4-state Potts model on the honeycomb lattice, with J₁, J₂ and J₃

The infinite honeycomb lattice consists of the integer points (x, y) with x − y not divisible by 3, with metric R² = x² + xy + y². Each site has one of 4 colours s, and H = Σ J δ(sᵢ, sⱼ), counting each pair once, with couplings labelled by symmetry class.

class | R² | example | pairs per site
1 | 1 | (1,0) to (0,1) | 3/2
2 | 3 | (2,0) to (0,1) | 3
3 | 4 | (−1,0) to (1,0) | 3/2

Bound the ground-state energy per site, E₀, for (J₁, J₂, J₃) = (−3, 2, 1), (−3, 1, 1), (3, 1, 2) and (3, 2, 1).

With spatial averages P = ⟨δ(sᵢ, sⱼ)⟩, the energy per site is E = (3/2)J₁P₁ + 3J₂P₂ + (3/2)J₃P₃. An inequality that holds in every state of a small cluster can be averaged over all the cluster's symmetry images. That makes it a linear constraint on these moments in any configuration, periodic or not. Below, a, b, c, … are the values on a cluster's sites, in order, and brackets give the classes of their pairs. Each step adds a constraint that the last optimum violates, and minimizes E again. The steps were picked from a wider search, with the final certificate known.

For (−3, 2, 1), E = −(9/2)P₁ + 6P₂ + (3/2)P₃. Term by term, E ≥ −9/2 at the moments (P₁, P₂, P₃) = (1, 0, 0).
On the triangle a (1,0), b (2,0), c (0,1) [ab, ac in class 1; bc in 2], weights −1, 1, 1 give ⟨Σ N²⟩ = 3 − 4P₁ + 2P₂ ≥ 1, or L₁ = 1 − 2P₁ + P₂ ≥ 0. Here N is the total weight of the sites of one colour, and 4 integers with a given sum have the least Σ N² when as equal as possible. It was −1 at the last optimum; now linear programming gives E ≥ −9/4 at (1/2, 0, 0).
On the centred triangle a (1,−1), b (1,0), c (2,0), d (0,1) [ab, bc, bd in 1; ac, ad, cd in 2], weights 1, −1, 1, 1 give ⟨Σ N²⟩ = 4 − 6P₁ + 6P₂ ≥ 1+1, or L₂ = 1 − 3P₁ + 3P₂ ≥ 0. It was −1/2; now E ≥ −3/2 at (1/3, 0, 0).
The certificate is E + 3/2 = (3/2)L₂ + (3/2)P₂ + (3/2)P₃, in which no term is negative. From above, a search of periodic cells suggests colour 1 at (1,0), (0,1); colour 2 at (2,1), (3,1); colour 3 at (0,2), (1,2); otherwise colour 4, with periods (2,2), (−2,4) (8-site 2×2 cell). Per cell 4 of 12, 0 of 24 and 0 of 12 pairs are alike, which matches the optimum, so E₀ = −3/2.
Relative to the ordering energy (a uniformly random configuration’s energy minus this one’s), 3/4 + 3/2 = 9/4, the gap went 133%, 33%, 0, and dropping one constraint reopens it to 33% (L₂). For general couplings the multipliers are −J₁/2 on L₂, (3J₁ + 6J₂)/2 on P₂ and 3J₃/2 on P₃. Varying J₃ alone, the proof holds for J₃ ≥ 0.

For (−3, 1, 1), E = −(9/2)P₁ + 3P₂ + (3/2)P₃. With L₁ and L₂, E ≥ −2 at (2/3, 1/3, 0).
The certificate is E + 2 = (3/2)L₁ + (1/2)L₂ + (3/2)P₃. Take colour 1 where x − y ≡ 1, 2 mod 6; otherwise colour 2 (4-site cell). Per cell 4 of 6, 4 of 12 and 0 of 6 pairs are alike, which matches the optimum, so E₀ = −2.
Relative to the ordering energy, 2, dropping one constraint reopens the gap to 25% (L₁) or 13% (L₂). The simpler choice of colour 1 everywhere has moments (1, 1, 1), so the certificate's nonzero terms are L₂ = 1 and P₃ = 1, and it lies (1/2)·1 + (3/2)·1 = 2 above the lower bound.

For (3, 1, 2), E = (9/2)P₁ + 3P₂ + 3P₃. With L₁ and L₂, E ≥ 0 at (0, 0, 0).
On a (1,0), b (2,0), c (0,1), d (2,1), e (0,2) [ab, ac, bd, ce in 1; ad, ae, bc, de in 2; be, cd in 3], unit weights give ⟨Σ N²⟩ = 5 + 8P₁ + 8P₂ + 4P₃ ≥ 4+1+1+1, or L₃ = −1 + 4P₁ + 4P₂ + 2P₃ ≥ 0. It was −1; now E ≥ 3/4 at (0, 1/4, 0).
On the regular hexagon a (1,0), b (2,0), c (0,1), d (2,1), e (0,2), f (1,2) [ab, ac, bd, ce, df, ef in 1; ad, ae, bc, bf, cf, de in 2; af, be, cd in 3], unit weights give ⟨Σ N²⟩ = 6 + 12P₁ + 12P₂ + 6P₃ ≥ 4+4+1+1, or L₄ = −2 + 6P₁ + 6P₂ + 3P₃ ≥ 0. It was −1/2; now E ≥ 1 at (0, 1/3, 0).
The certificate is E − 1 = (1/2)L₄ + (3/2)P₁ + (3/2)P₃. Take colour 1 where x − y ≡ 2 mod 6; colour 2 for 4; colour 3 for 5; otherwise colour 4 (4-site cell). Per cell 0 of 6, 4 of 12 and 0 of 6 pairs are alike, which matches the optimum, so E₀ = 1.
Relative to the ordering energy, 21/8 − 1 = 13/8, the gap went 62%, 15%, 0, and dropping one constraint reopens it to 15% (L₄). For general couplings the multipliers are J₂/2 on L₄, (3J₁ − 6J₂)/2 on P₁ and (3J₃ − 3J₂)/2 on P₃. Varying J₃ alone, the proof holds for J₃ ≥ 1. Below 1 the structure is beaten by colour 1 where 4x − y ≡ 1, 11 mod 12; colour 2 for 8, 10; colour 3 for 5, 7; otherwise colour 4 (8-site cell), with moments (0, 0, 2/3).

For (3, 2, 1), E = (9/2)P₁ + 6P₂ + (3/2)P₃. With L₁ to L₄, E ≥ 1 at (0, 0, 2/3).
The certificate is E − 1 = (1/2)L₄ + (3/2)P₁ + 3P₂. Take colour 1 where 4x − y ≡ 1, 11 mod 12; colour 2 for 8, 10; colour 3 for 5, 7; otherwise colour 4 (8-site cell). Per cell 0 of 12, 0 of 24 and 8 of 12 pairs are alike, which matches the optimum, so E₀ = 1.
Relative to the ordering energy, 3 − 1 = 2, dropping one constraint reopens the gap to 13% (L₄). As P₃ = 2/3 + (1/3)L₄ − 2P₁ − 2P₂, any configuration within ε of E₀ has 2/3 − (4/3)ε ≤ P₃ ≤ 2/3 + (2/3)ε.

The searches whose results were kept took 0.2 s.